Is ClHBr⁻ linear or bent?

Let ρ be the departure of the Cl–H–Br angle of ClHBr⁻ from 180°, in radians, and model the bend as motion in a whole plane with radius ρ. In cm⁻¹,

H = −23.2∇² + V, V = 4473ρ² − 1122ρ⁴ + 226ρ⁶.

V was fitted to CCSD(T)/def2-TZVPPD energies along a relaxed scan, cut at ρ = 0.6 (rms error 4 cm⁻¹), and K = 23.2 comes from the mass-weighted length of that path's inner part; the rounded numbers define H. Its levels E(n, ℓ) have n radial nodes and angular momentum ℓ. Bound γ = 1 − 4[E(0,1) − E(0,0)]/[E(1,0) − E(0,0)], which is −1 for a harmonic linear molecule and +1 for a rigidly bent one. All claims are about this model, not about experiment.

Bounds, including derived ones, are rounded outwards (lower ones down, upper ones up). Slacks come from the printed numbers.

V is lowest at 180°, with harmonic quantum 2√(23.2·4473) = 644.3. Put t = ρ². The uncertainty relation in sector ℓ is ⟨−∇²⟩⟨t⟩ ≥ (ℓ + 1)², so a line under V(t) gives a bound. V exceeds its tangent at t = b by (−1122 + 452b + 226t)(t − b)², which is nonnegative only for b ≥ 2.48. For ℓ = 0, b = 2.4824 gives −0.28 + 2√(23.2·3080.5404), so E(0,0) ≥ 534. For ℓ = 1, b = 2.483 gives −1.95 + 4√(23.2·3081.2139), so E(0,1) ≥ 1067. For ℓ = 2, b = 2.483 gives −1.95 + 6√(23.2·3081.2139), so E(0,2) ≥ 1602.

From above, the radial function ρ^p exp(−kt) has ⟨tʲ⟩ = (p + 1)…(p + j)/(2k)ʲ and kinetic energy 2Kk(1 + ℓ²/p), or 2Kk at ℓ = 0. For ℓ = 0, p = 0 and k = 6.7 give kinetic energy 310.8800 and ⟨V⟩ = 333.8060 − 12.4972 + 0.5636, so E(0,0) ≤ 632.753. For ℓ = 1, p = 1 and k = 6.57 give kinetic energy 609.696 and ⟨V⟩ = 680.822 − 38.990 + 2.391, so E(0,1) ≤ 1253.92. For ℓ = 2, p = 2 and k = 6.45 give kinetic energy 897.840 and ⟨V⟩ = 1040.233 − 80.909 + 6.317, so E(0,2) ≤ 1863.49.

Barta's bound, the least local energy Hψ/ψ of a nodeless radial function, can follow the shape of V. The function (1 + 0.127t)^(−54) has local energy

(636.422 + 108.415t + 14.142t² + 13.157t³ + 39.3073t⁴ + 3.64515t⁵)/(1 + 0.127t)²,

which dips to 617.0 at t = 0.57. The table gives its minimum, checked by Sturm's theorem, and each bound's slack, which is its distance to the opposite bound in the last row of the final table, relative to the zero-point energy 632.7.

ℓ | Barta's function | bound | slack | slack of the tangent | slack from above
0 | (1 + 0.127t)^(−54) | 617 | 2.5% | 16% | 0.0079%
1 | ρ exp(−2.68947t)(1 + 0.214t)^(−19) | 1253.66 | 0.018% | 30% | 0.023%
2 | ρ² exp(−2.701t)(1 + 0.222t)^(−18) | 1862.86 | 0.053% | 41% | 0.046%

E(1,0) has a node, so Barta's bound does not reach it. Write V = −4024.944 + 4451.22ρ² + (369.6 + 226ρ²)(ρ² − 3.3)², and replace the square of R = ρ² − 3.3 by RPR ≤ R², where P projects on N states of the oscillator in front (and likewise for ρR, with ρ times those states), as Bazley and Fox do. That lowers every level and leaves a finite matrix. With Ritz values from above, in N + 2 states:

N | E(0,0) | E(0,1) | E(0,2) | E(1,0) | γ | time
1 | [−1949, 633] | [−1320, 1254] | [−688, 1864] | [−812, 1853] | no bound | 10 ms
2 | [−553, 633] | [67, 1254] | [690, 1864] | [475, 1852] | no bound | 10 ms
3 | [632.7015, 632.7031] | [1253.7717, 1253.7733] | [1863.1968, 1863.1970] | [812, 1852] | [−13, −1] | 10 ms
4 | [632.70305, 632.70307] | [1253.7731, 1253.7733] | [1863.1968, 1863.1970] | [1851.8778, 1851.8780] | [−1.03768, −1.03767] | 10 ms

So in this model ClHBr⁻ is close to the linear limit. E(1,0) − E(0,2), which is zero for an oscillator, lies in [−11.320, −11.318].

Gaps and ratios use the printed bounds unless stated. Intermediate decimals and uncertified values are each rounded from full precision. The verdict uses the row N = 4.